Laser alignment of thiourea at 10 GW/cm²

Treat thiourea (SMILES NC(N)=S) as a rigid rotor with polarizabilities 10.88, 8.71 and 5.83 Å³ along its principal axes of inertia a, b and c (B3LYP/def2-SVPD), in a linearly polarized, nonresonant laser. With no angular momentum about the polarization, a state is a function of the polarization's direction n = (x, y, z) in that frame. In GHz, with L = −i n×∇ on the unit sphere, rounded rotational constants, a coupling of 0.3163 per Å³·GW/cm² and an isotropic shift dropped,

H = 10.5 L_x² + 5.1 L_y² + 3.44 L_z² − 16x² − 9.1y².

Ignoring nuclear spin, bound the ground level E, the distance δ to the lowest level that is odd under n → −n, and the alignment ⟨x²⟩. All claims are about this model, not about experiment.

Bounds, including derived ones, are rounded outwards (lower ones down, upper ones up). Percentages come from the printed numbers.

Write X = x², Y = y² and Z = z², so that X + Y + Z = 1. Since ‖(iL_x − w·yz)ψ‖² ≥ 0, L_x² ≥ w(Z − Y) − w²YZ for any real w, and cyclically for the other axes. The choices w = (−0.2512, 0.98, −0.754) give

10.5 L_x² ≥ −2.6376(Z − Y) − 0.66256512YZ,
5.1 L_y² ≥ 4.998(X − Z) − 4.89804ZX,
3.44 L_z² ≥ −2.59376(Y − X) − 1.95569504XY,

so H ≥ U ≈ −8.4082X − 9.0562Y − 7.6356Z − 0.6626YZ − 4.898ZX − 1.9557XY. A quadratic on a triangle is lowest at a corner, or at a stationary point of an edge or of the inside. The corners give −8.4082, −9.0562 and −7.6356, and the stationary points −9.2769 at (0.579, 0, 0.421) and −9.2748 at (0.334, 0.666, 0). Hence E ≥ −9.277, where the potential alone gives −16.

The table shows what each square is worth, with the other w's optimized again. If the w's add to zero, U is the local energy of the exponential of a quadratic form, as in Barta's method. Slack is the distance to the best upper bound below, −8.9117002, relative to the zero-point energy 7.09.

choice | bound | slack
all three free | −9.277 | 5.2%
sum zero: (−0.2445, 0.985, −0.7405) | −9.283 | 5.2%
without 10.5 L_x² | −9.804 | 13%
without 5.1 L_y² | −10.68 | 25%
without 3.44 L_z² | −10.07 | 16%

Here the third free parameter gains almost nothing over Barta's form.

From above, a constant has energy −25.1/3, so E ≤ −8.366, too high by 7.7% of the zero-point energy. To converge, keep the spherical harmonics of one parity up to degree J (Ritz's upper bound), and among the rest replace the potential by −16. That lowers H and leaves only degree J + 2 coupled, while higher degrees lie above 3.44(J + 4)(J + 5) − 16.

J (even, odd) | E | odd level | δ | time
0, 1 | [−9.07, −8.36] | [−3.14, −2.87] | [5.22, 6.20] | 10 ms
2, 3 | [−8.9119, −8.9094] | [−3.09919, −3.09879] | [5.8102, 5.8132] | 10 ms
4, 5 | [−8.9117018, −8.9117002] | [−3.09916349, −3.09916335] | [5.81253, 5.81254] | 10 ms

This passes the three squares at J = 0. Without the laser δ would be 8.54, so it is now 0.68 of that. E is concave in the coefficient 16 of −x², with slope −⟨x²⟩. It is at least −8.82846 at 15.8 and −8.99529 at 16.2, and at most −8.9117 midway. So (−8.82846 + 8.9117)/0.2 ≤ ⟨x²⟩ ≤ (−8.9117 + 8.99529)/0.2, and the a axis of thiourea has 0.4162 ≤ ⟨x²⟩ ≤ 0.4180. The last Ritz state has means (0.417, 0.307, 0.276) for (X, Y, Z), uncertified.

Gaps and ratios use the printed bounds unless stated. Intermediate decimals and uncertified values are each rounded from full precision.